Delsarte–Yudin bounds for 100 particles on the sphere S² with the Yukawa repulsion exp(−10r)/r

N = 100 classical particles lie on the unit sphere in ℝ³, and r is the chord between two. The energy E sums exp(−10r)/r over all 4950 pairs, and E₀ is its minimum.

Bounds are rounded outwards (lower ones down, upper ones up). Gaps come from the printed bounds, and shares of the gap are rounded so that they add up.

Write exp(−10r)/r as f(t), with t = x·y = 1 − r²/2. The zonal polynomials of S² are P₁ = t, P₂ = (3t² − 1)/2, P₃ = (5t³ − 3t)/2, P₄ = (35t⁴ − 30t² + 3)/8, P₅ = (63t⁵ − 70t³ + 15t)/8, P₆ = (231t⁶ − 315t⁴ + 105t² − 5)/16, … By the addition theorem, each structure factor S_k = 1 + (1/50) Σ_pairs P_k(t) is a sum of squares. For h = Σ c_k P_k,
E = 5000 c₀ − 50 h(1) + Σ_pairs (f − h) + 50 Σ_(k≥1) c_k S_k,
so E₀ ≥ 5000 c₀ − 50 h(1) if h ≤ f and c₁, c₂, … ≥ 0.

Where should h touch f? The uniform moments are ⟨t^j⟩ = 0, 1/3, 0, 1/5, 0, 1/7, 0, 1/9, 0, … If S₁ to S_m vanished, a particle's 99 partners would have Σ t^j = 100⟨t^j⟩ − 1 = −1, 97/3, −1, 19, −1, 93/7, −1, 91/9, −1, … up to j = m. Rule m, the Gauss or Radau quadrature for these sums, puts w partners at each root t of a polynomial. As f's derivatives are nonnegative, its Hermite interpolant there is an h ≤ f. Each has c_k ≥ 0, and proves E₀ ≥ 50 Σ w f. The last column is the rule's own 1 + Σ w P_(m+1)(t), which no real configuration can make negative. The table skips some m, and its entries are calculated from the unrounded t and w.
m | polynomial | t (w) | f(t) | lower bound | S_(m+1)
1 | 99t + 1 | −0.010 (99) | 4.726×10⁻⁷ | 0.002 | −48
2 | (t + 1)(147t − 47) | −1 (24.74), 0.320 (74.26) | 1.031×10⁻⁹, 7.369×10⁻⁶ | 0.02 | −53
3 | 144t² + 3t − 47 | −0.582 (49.47), 0.561 (49.53) | 1.060×10⁻⁸, 9.094×10⁻⁵ | 0.2 | −37
4 | (t + 1)(235t² − 88t − 47) | −1 (10.99), −0.298 (50.7), 0.672 (37.31) | 1.031×10⁻⁹, 6.261×10⁻⁸, 0.0003753 | 0.7 | −39
5 | 455t³ + 15t² − 267t − 3 | −0.777 (27.46), −0.011 (43.95), 0.755 (27.58) | 3.443×10⁻⁹, 4.686×10⁻⁷, 0.001311 | 1.8 | −30
7 | 147t⁴ + 7t³ − 123t² − 3t + 12 | −0.863 (17.18), −0.348 (32.21), 0.324 (32.22), 0.840 (17.39) | 2.146×10⁻⁹, 4.501×10⁻⁸, 7.638×10⁻⁶, 0.006153 | 5.3 | −26
12 | degree 7 | −1 (2), −0.857 (11.73), −0.547 (18.69), −0.134 (21.94), 0.301 (20.87), 0.674 (15.76), 0.913 (8.02) | 1.031×10⁻⁹, 2.219×10⁻⁹, 1.303×10⁻⁸, 1.912×10⁻⁷, 6.213×10⁻⁶, 0.0003829, 0.03754 | 15.35 | −19
16 | degree 9 | −1 (1.17), −0.915 (7.02), …, 0.509 (14.2), 0.759 (10.6), 0.927 (6.1) | 1.031×10⁻⁹, 1.617×10⁻⁹, …, 5.015×10⁻⁵, 0.001390, 0.05726 | 18.235 | −7.8
17 | degree 9 | −0.971 (3.68), −0.851 (8.22), …, 0.526 (13.41), 0.764 (10.21), 0.927 (6.01) | 1.200×10⁻⁹, 2.286×10⁻⁹, …, 6.044×10⁻⁵, 0.001507, 0.05826 | 18.333 | 0
The rule for m = 18 is the same. Rule 17 has S₁₉ = 21, S₂₀ = 2.0, S₂₁ = −8.5, S₂₂ = 1.1, S₂₃ = −1.6.

For an explicit h of degree 5, round the nodes to −0.8, −0.8, 0, 0, 0.8, 0.8 (doubled where h is tangent). Calculated unrounded and shown to 5 decimals (or to one digit where that would give 0), f's divided differences are
order 0: 3×10⁻⁹, 3×10⁻⁹, 5×10⁻⁷, 5×10⁻⁷, 0.00283, 0.00283
order 1: 2×10⁻⁸, 6×10⁻⁷, 4×10⁻⁶, 0.00354, 0.05188
order 2: 8×10⁻⁷, 4×10⁻⁶, 0.00442, 0.06042
order 3: 4×10⁻⁶, 0.00276, 0.07
order 4: 0.00172, 0.04202
order 5: 0.02519
h = 3×10⁻⁹ + (2×10⁻⁸)(t + 0.8) + (8×10⁻⁷)(t + 0.8)² + (4×10⁻⁶)(t + 0.8)²t + 0.00172(t + 0.8)²t² + 0.02519(t + 0.8)²t²(t − 0.8)
= 5×10⁻⁷ + (4×10⁻⁶)t − 0.01179t² − 0.01336t³ + 0.02187t⁴ + 0.02519t⁵
= 0.00045 + 0.00278 P₁ + 0.00464 P₂ + 0.00585 P₃ + 0.005 P₄ + 0.0032 P₅.
Here f − h = (t + 0.8)²t²(t − 0.8)² f⁽⁶⁾(ξ)/720 ≥ 0, h(1) = 0.02192 and E₀ ≥ 1.

Rule 17 violates S₂₁ ≥ 0. Linear programs go further, with h ≤ f proved in interval arithmetic.
degree | k > 17 held at S_k ≈ 0 | nearest shells t (w) with w ≥ 0.01, uncertified | lower bound | next S_k ≤ −0.002 (k ≤ 44) | seconds
21 | 21 | 0.53 (13.16), 0.765 (10.14), 0.928 (6) | 18.346 | S₂₂ = −6.1 | 0.2
22 | 20, 21, 22 | 0.531 (13), 0.765 (10.1), 0.928 (6) | 18.350 | S₂₃ = −9.2 | 0.2
23 | 21, 22, 23 | 0.543 (11.93), 0.767 (9.94), 0.928 (5.98) | 18.370 | S₂₄ = −6.3 | 0.2
24 | 20, 21, 22, 23, 24 | 0.555 (10.45), 0.768 (9.8), 0.928 (5.96) | 18.381 | S₂₅ = −10 | 0.2
44 | 20, 21, 22, 23, 24, 25, 26, 27, 28, 29, 30, 31, 34, 35, 36, 39, 40, 41, 42, 43, 44 | 0.724 (5.55), 0.792 (5.44), 0.928 (5.84) | 18.465 | – | 0.4

The best of 1000 numerical descents has, numerically, the point group T, 9 kinds of site and the Delaunay coordinations 5 (×12), 6 (×88), with t from −0.998 to 0.938. Its verified energy gives 18.465 ≤ E₀ ≤ 18.764. Relative to the upper bound, the gap is 100% at degree 1, 100% at 2, 99% at 3, 96% at 4, 90% at 5, 72% at 7, 18% at 12, 2.8% at 16, 2.3% at 17, 2.2% at 21, 2.2% at 22, 2.1% at 23, 2.0% at 24 and 1.6% at 44.

Of the remaining gap of 0.299, Σ (f − h) supplies 48.9% (all shares are uncertified, and from unrounded values). Here the trial's pairs are assigned to the relaxed optimum's nearest shell in t, for the first 7 of 20:
r | partners, relaxed | partners, trial | share of gap
0.378 | 5.84 | 6.12 | 47.2%
0.646 | 5.44 | 5.28 | 0.9%
0.742 | 5.55 | 5.76 | 0.5%
0.963 | 9.77 | 9.84 | 0.3%
1.078 | 5.05 | 5.28 | under 0.1%
1.230 | 6.46 | 4.56 | under 0.1%
1.276 | 6.46 | 8.76 | under 0.1%
The S_k supply 51.1%, with 24.5% from those that the next table leaves out. Forbidding P_k at degree 44 adds the last column to the relative gap. A 0 means zero within the solvers' tolerance.
k | c_k | relaxed S_k | trial S_k | share of gap | loss
1 | 0.0263 | 0 | 0 | 0% | 98%
2 | 0.0408 | 0 | 0 | 0% | 98%
14 | 0.00658 | 0 | 0.074 | 8.2% | 8.4%
15 | 0.00350 | 0 | 0.028 | 1.7% | 4.7%
16 | 0.00151 | 0 | 0.0097 | 0.2% | 1.8%
17 | 0.000425 | 0 | 1.1 | 8.2% | 0.39%
18 | 0 | 7.1 | 7.2 | 0% | 0
19 | 0 | 8.7 | 5.9 | 0% | 0
20 | 0.000217 | 0 | 0.044 | 0.2% | 0.11%
22 | 0.000714 | 0 | 0.68 | 8.1% | 0.35%

No slack term can exceed the gap, so a ground state has every r ≥ 0.2 (by interval bounds on the last f − h; the trial's least is 0.352) and S₁ ≤ 0.299/(50c₁) ≤ 0.23, or |Σx| ≤ 4.8.